The ground-state spin of Mn₅Cr₃ as a singly bridged double cubane

Sites 1, 2, 3, 4, 8 are Mn²⁺ (s = 5/2); sites 5, 6, 7 are Cr³⁺ (s = 3/2). H = Σ J Sᵢ·Sⱼ over 13 bonds (model values, cm⁻¹):
J = 12 on 4–5, 6–8, 7–8
J = 4 on 1–4, 2–4, 3–4, 5–6, 5–7, 5–8, 6–7
J = 3 on 1–2, 1–3, 2–3
Without diagonalizing, which total spin from 0 to 17 has the least energy E(S)? M is the total Sᶻ.

Bounds are rounded outwards (lower ones down, upper ones up). Differences and the percentage come from the printed bounds.

Lieb–Mattis fails on the loop 1–2–3–1, with its 3 antiferromagnetic bonds. A best collinear state turns 2, 4, 6, 7 down and frustrates 1–3, 2–4, 5–8, 6–7, for an energy −308.25 + 2×67.75 = −172.75 and |M| = 1.

S(A) sums the spins on the sites A, and a ⊗ b → c gives the sizes of two spins and of their sum. In a coupled state Sᵢ acts as gᵢS(A) (projection theorem), with g = 1 at first. Joining A to B adds the energy K times the product S(A)·S(B), where K = Σ J gᵢgⱼ over the bonds between them:
  Align S(6,7) to 3: g = 1/2, inner bonds 4×2.25 = 9.
  S(6,7) with S₈, 3 ⊗ 5/2 → 1/2: product (0.75 − 12 − 8.75)/2 = −10, K = 2×12×(1/2) = 12, energy −120; g scales by (12 − 10)/0.75 = 8/3 and −5/3.
  S₁ with S₃, 5/2 ⊗ 5/2 → 0: product (0 − 8.75 − 8.75)/2 = −8.75, K = 3, energy −26.25.
  S₄ with S(6,7,8), 5/2 ⊗ 1/2 → 3: product (12 − 8.75 − 0.75)/2 = 1.25, K = 0, energy 0; g scales by (8.75 + 1.25)/12 = 5/6 and 1/6.
  S(4,6,7,8) with S₅, 3 ⊗ 3/2 → 3/2: product (3.75 − 12 − 3.75)/2 = −6, K = 12×(5/6) + 2×4×(2/9) + 4×(−5/18) = 32/3, energy −64; g scales by (12 − 6)/3.75 = 8/5 and −3/5.
  S₂ with S(4…8), 5/2 ⊗ 3/2 → 1: product (2 − 8.75 − 3.75)/2 = −5.25, K = 4×(4/3) = 16/3, energy −28.
So min E ≤ 9 − 120 − 26.25 − 64 − 28 = −229.25, with S = 1 carried by S(2,4…8). A matrix-product state certifies E(1) ≤ −230.2. Any sector with a lower bound above that is out.

Split H − 9M into solvable pieces, whose minima add up to a lower bound. M′ is a piece's own M:
  11 S₄·S₅ is least at 5/2 ⊗ 3/2 → 1: 11×(−5.25) = −57.75
  S₄·S(1,2,3,5) is least at 5/2 ⊗ 9 → 13/2: −25
  8 S₈·S(6,7) is least at 5/2 ⊗ 3 → 1/2: 8×(−10) = −80
  1.5 S(1,2,3,4)² − 9M′ is least at spin 2: 1.5×6 − 9×2 = −9
  2 S(5,6,7,8)² − 9M′ is least at spin 2: 2×6 − 9×2 = −6
Bonds in several pieces get their full J: 3 + 1 = 4 on 1–4; 11 + 1 = 12 on 4–5; 8 + 4 = 12 on 6–8. The pieces' fields total 9 on every site. Subtract the squares' s(s+1) terms, 92.5. The sum is −57.75 − 25 − 80 − 9 − 6 − 92.5 = −270.25, so at M = S, E(S) ≥ −270.25 + 9S. That reaches −230.2 at S ≈ 4.45, and excludes S ≥ 5.

A moment bound minimizes ⟨H⟩ requiring only ⟨O†O⟩ ≥ 0 for spin polynomials O of a given degree (at degree 3, scalars and vectors on connected sites), and that S² acts as S(S+1) in the moments used. Optimality adds two facts about a sector's lowest state: ⟨[H, Sᵢ·Sⱼ×Sₖ]⟩ = 0, and ⟨[O, [H, O]]⟩ ≥ 0 for O = Σ c Sᵢ·Sⱼ. Certified bounds on E(S) (costs are for S = 1), with a dash where one wasn't run:
S | multiplets | degree 1 (12 moments, <0.1 s) ≥ | degree 2 (116, 0.1 s) ≥ | + optimality (116, 0.4 s) ≥ | + degree 3 (387, 1 s) ≥ | trial ≤
0 | 1114 | −255.23 | −229.02 | −229.01 | −228.99 | −228.98
1 | 3190 | −260.49 | −230.26 | −230.25 | −230.21 | −230.20
2 | 4840 | −260.72 | −228.80 | −228.78 | −228.73 | −228.72
3 | 5880 | −257.83 | −224.82 | – | – | –
4 | 6246 | −252.31 | −219.27 | – | – | –
The spins not listed are already excluded.

Degree 1 removes none; degree 2 removes S = 0, 2, 3 and 4. E(1) is enclosed to 0.01 cm⁻¹ (0.0043% of 230.2). So the ground state has S = 1, as the collinear state suggests. The lowest level of another spin lies between −228.99 + 230.2 = 1.21 and −228.98 + 230.21 = 1.23 cm⁻¹ higher.

Uncertified mean ⟨Sᶻᵢ⟩ at M = S = 1 in the last relaxation (trial state in brackets): 0.57 (0.57) on {1,2,3}, −1.16 (−1.16) on {4}, 0.69 (0.69) on {5}, −0.32 (−0.32) on {6,7}, 0.40 (0.40) on {8}.